Squares of differential operators for a position-dependent mass

(a) On the line, with p = −i d/dx, let H = (1/2)px²p + p² + 6x⁴ + 3x². Enclose E₀, the infimum of ⟨H⟩.
(b) As in (a), with H = 3px²p + p² + 6x⁴ + 3x².

Bounds are rounded outwards (lower ones down, upper ones up). Gaps and percentages come from the rounded numbers as printed.

(a) H is real, so take ψ real. Products are reduced by parts: ∫fψψ′ = −½∫f′ψ².

The squares
  6‖x²ψ − (2/9)ψ‖² = ⟨6x⁴ − (8/3)x² + 8/27⟩
  (1/2)‖xψ′‖² = ⟨(1/2)px²p⟩
  ‖ψ′ + (7/3)xψ‖² = ⟨p² + (49/9)x² − 7/3⟩
  (2/9)‖xψ‖² = ⟨(2/9)x²⟩
add up to ⟨H − 55/27⟩, so E₀ ≥ 55/27 > 2.037.

Mixing xψ′ into the squares does better:
  6‖x²ψ + (17/60)xψ′ − (1/30)ψ‖² = ⟨(289/600)px²p + 6x⁴ − (11/2)x² + 19/300⟩
  (11/600)‖xψ′ + (4/11)ψ‖² = ⟨(11/600)px²p − 7/1650⟩
  ‖ψ′ + (29/10)xψ‖² = ⟨p² + (841/100)x² − 29/10⟩
  (9/100)‖xψ‖² = ⟨(9/100)x²⟩
These add up to ⟨H − 125/44⟩, so E₀ ≥ 125/44 > 2.840.

The state e^(−3x²/2) has ⟨px²p⟩ = 3/4, ⟨p²⟩ = 3/2, ⟨x⁴⟩ = 1/12 and ⟨x²⟩ = 1/6, so E₀ ≤ 3/8 + 3/2 + 1/2 + 1/2 = 23/8 = 2.875.

So 2.840 ≤ E₀ ≤ 2.875, a gap of 1.3% of the height above the least value of H's Weyl symbol (2.62). Numerically (uncertified) E₀ ≈ 2.8739. On the same scale the lower bounds 2.037 and 2.840 miss it by 32% and 1.3%, and the upper by 0.042%.

(b) The squares
  6‖x²ψ − (2/9)ψ‖² = ⟨6x⁴ − (8/3)x² + 8/27⟩
  3‖xψ′‖² = ⟨3px²p⟩
  ‖ψ′ + (7/3)xψ‖² = ⟨p² + (49/9)x² − 7/3⟩
  (2/9)‖xψ‖² = ⟨(2/9)x²⟩
add up to ⟨H − 55/27⟩, so E₀ ≥ 55/27 > 2.03.

Mixing xψ′ into the squares does better:
  6‖x²ψ + (25/36)xψ′ + (7/36)ψ‖² = ⟨(625/216)px²p + 6x⁴ − (61/6)x² − 7/12⟩
  (23/216)‖xψ′ + (5/23)ψ‖² = ⟨(23/216)px²p − 5/276⟩
  ‖ψ′ + (29/8)xψ‖² = ⟨p² + (841/64)x² − 29/8⟩
  (5/192)‖xψ‖² = ⟨(5/192)x²⟩
These add up to ⟨H − 2333/552⟩, so E₀ ≥ 2333/552 > 4.22.

The state e^(−3x²/2) has ⟨px²p⟩ = 3/4, ⟨p²⟩ = 3/2, ⟨x⁴⟩ = 1/12 and ⟨x²⟩ = 1/6, so E₀ ≤ 9/4 + 3/2 + 1/2 + 1/2 = 19/4 = 4.75.

So 4.22 ≤ E₀ ≤ 4.75, a gap of 17% of the height above the least value of H's Weyl symbol (3.11). Numerically (uncertified) E₀ ≈ 4.608. On the same scale the lower bounds 2.03 and 4.22 miss it by 83% and 12%, and the upper by 4.6%.